Delsarte–Yudin and Cohn–Woo three-point bounds for 14 axes on ℝP³ with the long-range repulsion −√r

N = 14 undirected axes in ℝ⁴ act as classical particles. Two at an angle θ have the distance r = sin θ. (As unit quaternions they are orientations of a rigid body, and θ is half the rotation angle.) The energy E sums −√r over all 91 pairs, and E₀ is its minimum.

Bounds are rounded outwards (lower ones down, upper ones up). The percentages that pairs and triples leave or close come from the printed bounds, and shares of the slack are rounded so that they add up.

With t = cos²θ, a pair has f(t) = −(1 − t)^(1/4). The zonal polynomials of ℝP³ are P₁ = (4t − 1)/3, P₂ = (16t² − 12t + 1)/5, P₃ = (64t³ − 80t² + 24t − 1)/7, P₄ = (256t⁴ − 448t³ + 240t² − 40t + 1)/9, … By the addition theorem, each structure factor S_k = 1 + (1/7) Σ_pairs P_k(t) is a sum of squares. For h = Σ c_k P_k,
E = 98 c₀ − 7 h(1) + Σ_pairs (f − h) + 7 Σ_(k≥1) c_k S_k,
so E₀ ≥ 98 c₀ − 7 h(1) if h ≤ f and c₁, c₂, … ≥ 0.

Where should h touch f? The uniform moments are ⟨t^j⟩ = 1/4, 1/8, 5/64, … If S₁ to S_m vanished, a particle's 13 partners would have Σ t^j = 14⟨t^j⟩ − 1 = 5/2, 3/4, 3/32, … up to j = m. Rule m, the Gauss or Radau quadrature for these sums, puts w partners at each root t of a polynomial. As f's derivatives are nonnegative, its Hermite interpolant there is an h ≤ f. Each has c_k ≥ 0, and proves E₀ ≥ 7 Σ w f. The last column is the rule's own 1 + Σ w P_(m+1)(t), which no real configuration can make negative. All entries are calculated from the unrounded t and w.
m | polynomial | t (w) | f(t) | lower bound | S_(m+1)
1 | 26t − 5 | 5/26 (13) | −0.9480 | −86.269 | −0.86
2 | t(10t − 3) | 0 (4.67), 3/10 (8.33) | −1.000, −0.9147 | −86.0237 | 1.2
At m = 3, 32t² + 6t − 3 has a root outside (0, 1). Rule 2 has S₄ = 2.1, S₅ = −0.33, S₆ = 1.6, S₇ = 1.2, S₈ = 0.74. Imposing S_k ≥ 0 up to k = 14 gives −86.0203.

For an explicit h of degree 2, round the nodes to 0, 0.3, 0.3 (doubled where h is tangent). Calculated unrounded and shown to 6 decimals, f's divided differences are
order 0: −1, −0.914691, −0.914691
order 1: 0.284363, 0.326675
order 2: 0.141043
h = −1 + 0.284363t + 0.141043t(t − 0.3)
= −1 + 0.24205t + 0.141043t²
= −0.921857 + 0.260874 P₁ + 0.044076 P₂.
Here f − h = t(t − 0.3)² f⁽³⁾(ξ)/6 ≥ 0, h(1) = −0.616907 and E₀ ≥ −86.024.

Could real particles follow rule 2? Call its shells A, B. The polynomials ℓ_a = Σ ℓ_ak P_k that are 1 on shell a and 0 on the others are 0.1667 − 2.5 P₁, 0.8333 + 2.5 P₁. Sums of their products would be uniform averages, so a pair in shell c, at t, would carry 14 Σ ℓ_ak ℓ_bk P_k(t)/n_k − ℓ_a(1)δ_bc − ℓ_b(1)δ_ac triangles with the other sides a and b, where n_k = 1, 9 counts harmonics. The table uses the unrounded t and ℓ.
ab on c | Gram determinant (best signs) | count
AA on A | 1 | 1.815
AB on A | 0.7 | 1.852
BB on A | 0.4 | 6.481
AA on B | 0.7 | 1.037
AB on B | 0.4 | 3.63
BB on B | 0.429 | 3.704
The counts aren't all integers.

For three distinct particles x, y, z let u = x·y, v = x·z, p = y·z − uv and q = (1 − u²)(1 − v²). The zonal polynomials of the azimuths about x become Q₀ = 1, Q₁ = p, Q₂ = (3p² − q)/2, Q₃ = (5p³ − 3pq)/2, Q₄ = (35p⁴ − 30p²q + 3q²)/8, Q₅ = (63p⁵ − 70p³q + 15pq²)/8, … Averaged over triples, for i, j of the parity of k, M_k[i, j] = 12⟨u^i v^j Q_k⟩ + ⟨u^(i+j) (1 − u²)^k⟩ is positive semidefinite, by the same addition theorem, and the Gram determinant requires q ≥ p². A semidefinite program adds this up to total degree D, and interval arithmetic verifies its bound.
D | moments | nearest shells t (w) with w > 0.06, uncertified | lower bound | seconds
8 | 14 | 0.01 (5.1), 0.31 (7.9) | no gain | 0.1
12 | 33 | 0 (3.7), 0.09 (1.9), 0.31 (7.3), 0.44 (0.2) | −86.0166 | 0.3
16 | 63 | 0.0008 (2.4), 0.06 (3.3), 0.23 (0.6), 0.32 (6.6) | −86.01378 | 0.9
20 | 107 | 0.01 (3.6), 0.1 (2.5), 0.32 (6.4), 0.38 (0.4) | −86.01324 | 4.2
24 | 168 | 0.002 (3.3), 0.07 (1.1), 0.13 (1.9), 0.33 (6.6) | −86.01306 | 34

The best of 1000 numerical descents has, numerically, 4 kinds of site (4 + 4 + 4 + 2), with t from 0 to 0.401. Its verified energy gives −86.01306 ≤ E₀ ≤ −86.00454. Random positions average −83.293, so the correlation energy (the amount that the upper bound saves) is 2.712. Pairs alone leave 0.58% of the correlation energy. Triples close 0% of that at D = 8, 23.5% at D = 12, 41.4% at D = 16, 44.8% at D = 20 and 45.9% at D = 24, leaving 0.31%.

At D = 16 the gain over pairs (uncertified) falls to 91% without q ≥ p², 16% without M₁, 4% without M₂, 22% without M₃, 85% without M₄ and 58% without M₅. It stays above 95% without M₀. These tests don't cover the other constraints. At D = 24, S₁ to S₆ are 0, 0.0031, 1.3, 1.7, 0.27, 1.1 in the relaxed optimum (where 0 means under 10⁻⁴) and 8.0×10⁻⁵, 0.0046, 1.4, 1.4, 0.60, 0.94 in the trial. On the trial, the certificate's slack comes from M₅ (40%), penalized triangles (32%), M₃ (8%), M₄ (8%), M₂ (6%) and smaller terms (6%). No pair's slack can exceed the gap, so interval bounds on it show that a ground state has every r ≥ 0.38.